Sums of squares for a spin-½ chain with XIX, XZZ, ZZX, XZ and ZX terms

Each site n ∈ ℤ has a spin ½, with Pauli matrices Xₙ, Yₙ, Zₙ, and

H = Σₙ [XₙXₙ₊₂ − 1.5 (XₙZₙ₊₁Zₙ₊₂ + ZₙZₙ₊₁Xₙ₊₂) − XₙZₙ₊₁ − ZₙXₙ₊₁].

Bound the ground-state energy per site, e, by writing H as a constant plus squares.

Bounds are rounded outwards (lower ones down, upper ones up). Gaps come from the printed numbers.

Term by term, e ≥ −6. Anticommuting terms do better, with a term shared among its translates where that helps: (−0.75X₁Z₂Z₃ − 0.75X₂Z₃Z₄ − X₃Z₄)² = 2.125 and (X₁X₃ − 0.75Z₁Z₂X₃ − Z₁X₂ − 0.75Z₂Z₃X₄)² = 3.125, so e ≥ −√2.125 − √3.125 ≥ −3.226.

A square A†A has a nonnegative mean, and a Pauli string's lies in [−1, 1]. Write ≃ for equality once summed over translates.
A = 3 − 2X₁Z₂Z₃ − 2X₃Z₄Z₅ has A†A = 17 − 12X₁Z₂Z₃ − 12X₃Z₄Z₅ ≃ 17 − 24X₁Z₂Z₃.
B = 4 − 4Z₃X₄ + 4X₂X₄ − 3Z₁Z₂X₃ − 3Z₃Z₄X₅ has B†B = 66 − 32X₂Z₃ − 32Z₃X₄ + 32X₂X₄ − 24Z₁Z₂X₃ − 24Z₃Z₄X₅ ≃ 66 − 32X₁Z₂ − 32Z₁X₂ + 32X₁X₃ − 48Z₁Z₂X₃.
The summand of H is then ≃ 0.0625 A†A + 0.03125 B†B − 3.125, so e ≥ −3.125.

A better choice:
C = 11 − 6X₂Z₃ + 4X₂X₄ − 7X₁Z₂Z₃ − 7X₃Z₄Z₅ has C†C = 271 − 132X₂Z₃ − 48Z₃X₄ + 88X₂X₄ − 154X₁Z₂Z₃ − 154X₃Z₄Z₅ ≃ 271 − 132X₁Z₂ − 48Z₁X₂ + 88X₁X₃ − 308X₁Z₂Z₃.
D = 12 + 3iY₂Z₃ − 8Z₃X₄ + 6X₂X₄ − 7Z₁Z₂X₃ − 7Z₃Z₄X₅ has D†D = 351 − 96X₂Z₃ − 192Z₃X₄ + 144X₂X₄ − 168Z₁Z₂X₃ − 36Z₂Z₃X₄ − 168Z₃Z₄X₅ ≃ 351 − 96X₁Z₂ − 192Z₁X₂ + 144X₁X₃ − 372Z₁Z₂X₃.
The summand of H is then ≃ 0.0047 C†C + 0.00403 D†D − 2.68823 + 0.00728 X₁Z₂ − 0.00064 Z₁X₂ + 0.00608 X₁X₃ − 0.0524 X₁Z₂Z₃ − 0.00084 Z₁Z₂X₃, so e ≥ −2.75547, after subtracting the sizes of the leftover strings.

A better choice:
E = 9 + 3iY₂Z₃ − 6Z₃X₄ + 5X₂X₄ − 5Z₁Z₂X₃ − 5Z₃Z₄X₅ has E†E = 201 − 60X₂Z₃ − 108Z₃X₄ + 90X₂X₄ − 90Z₁Z₂X₃ − 30Z₂Z₃X₄ − 90Z₃Z₄X₅ ≃ 201 − 60X₁Z₂ − 108Z₁X₂ + 90X₁X₃ − 210Z₁Z₂X₃.
F = 4 − 5X₁Z₂ − 3iY₁Z₂ − 3Z₂X₃ + 2X₁X₃ has F†F = 63 − 30Z₁ − 52X₁Z₂ − 44Z₂X₃ + 46X₁X₃ + 12Z₁Z₂X₃ ≃ 63 − 30Z₁ − 52X₁Z₂ − 44Z₁X₂ + 46X₁X₃ + 12Z₁Z₂X₃.
G = 11 − 4X₂Z₃ + 2X₂X₄ − 6X₁Z₂Z₃ − 3X₂Z₃Z₄ − 6X₃Z₄Z₅ has G†G = 222 + 24Z₄ − 88X₂Z₃ − 16Z₃X₄ + 44X₂X₄ − 132X₁Z₂Z₃ − 66X₂Z₃Z₄ − 132X₃Z₄Z₅ ≃ 222 + 24Z₁ − 88X₁Z₂ − 16Z₁X₂ + 44X₁X₃ − 330X₁Z₂Z₃.
The summand of H is then ≃ 0.00732 E†E + 0.0031 F†F + 0.00455 G†G − 2.67672 − 0.0162 Z₁ + 0.0008 X₁Z₂ − 0.00024 Z₁X₂ − 0.0016 X₁X₃ + 0.0015 X₁Z₂Z₃, so e ≥ −2.69706, after subtracting the sizes of the leftover strings.

Matrix-product states of bond dimension χ give e ≤ −2.216 (χ = 2), −2.343 (χ = 4) and −2.350 (χ = 8 to 32). From its unrounded means, the best has ⟨E†E⟩ = 24.3, ⟨F†F⟩ = 6.1 and ⟨G†G⟩ = 30.5. With their weights these contribute 0.178 + 0.019 + 0.139 = 0.336 to its excess of about 0.347 over −2.69706, and the leftover strings the rest. The best product state found has −1.768, which puts the correlation energy at about 0.582. Gaps to −2.350 below are fractions of that.

A semidefinite program finds the best squares built from all strings, of limited length, in a window of sites, with leftover terms of H bounded by their size:

most factors | most sites spanned | window | strings | e ≥ | gap | time
1 | 1 | 4 | 13 | −4.50001 | 369% | 0.02 s
1 | 1 | 12 | 37 | −4.50001 | 369% | 0.03 s
2 | 2 | 4 | 40 | −2.803 | 78% | 0.04 s
2 | 2 | 10 | 112 | −2.709 | 62% | 0.4 s
2 | 3 | 6 | 100 | −2.477 | 22% | 0.2 s
3 | 3 | 4 | 112 | −2.567 | 37% | 0.2 s
3 | 3 | 6 | 208 | −2.438 | 15% | 3 s
2 | 3 | 10 | 184 | −2.443 | 16% | 3 s

So −2.438 ≤ e ≤ −2.350. The lower bound comes from the row (3, 3, 6), by a separate certificate that is not printed. The row (2, 3, 6) falls from −2.477 to −2.575 when the squares may not use Zₙ anywhere, −2.516 without XₙZₙ₊₂, −2.516 without ZₙXₙ₊₂, −2.508 without ZₙXₙ₊₁, −2.508 without XₙZₙ₊₁, −2.505 without Xₙ, −2.494 without XₙXₙ₊₁ and −2.492 without ZₙZₙ₊₁. Other strings, which it uses no more than these, were not tested.

uncertified mean | best row's optimum | trial state
XₙXₙ₊₂ | 0.031 | 0.059
XₙZₙ₊₁Zₙ₊₂ | 0.520 | 0.486
ZₙZₙ₊₁Xₙ₊₂ | 0.520 | 0.486
XₙZₙ₊₁ | 0.454 | 0.475
ZₙXₙ₊₁ | 0.454 | 0.475
Zₙ | 0.596 | 0.661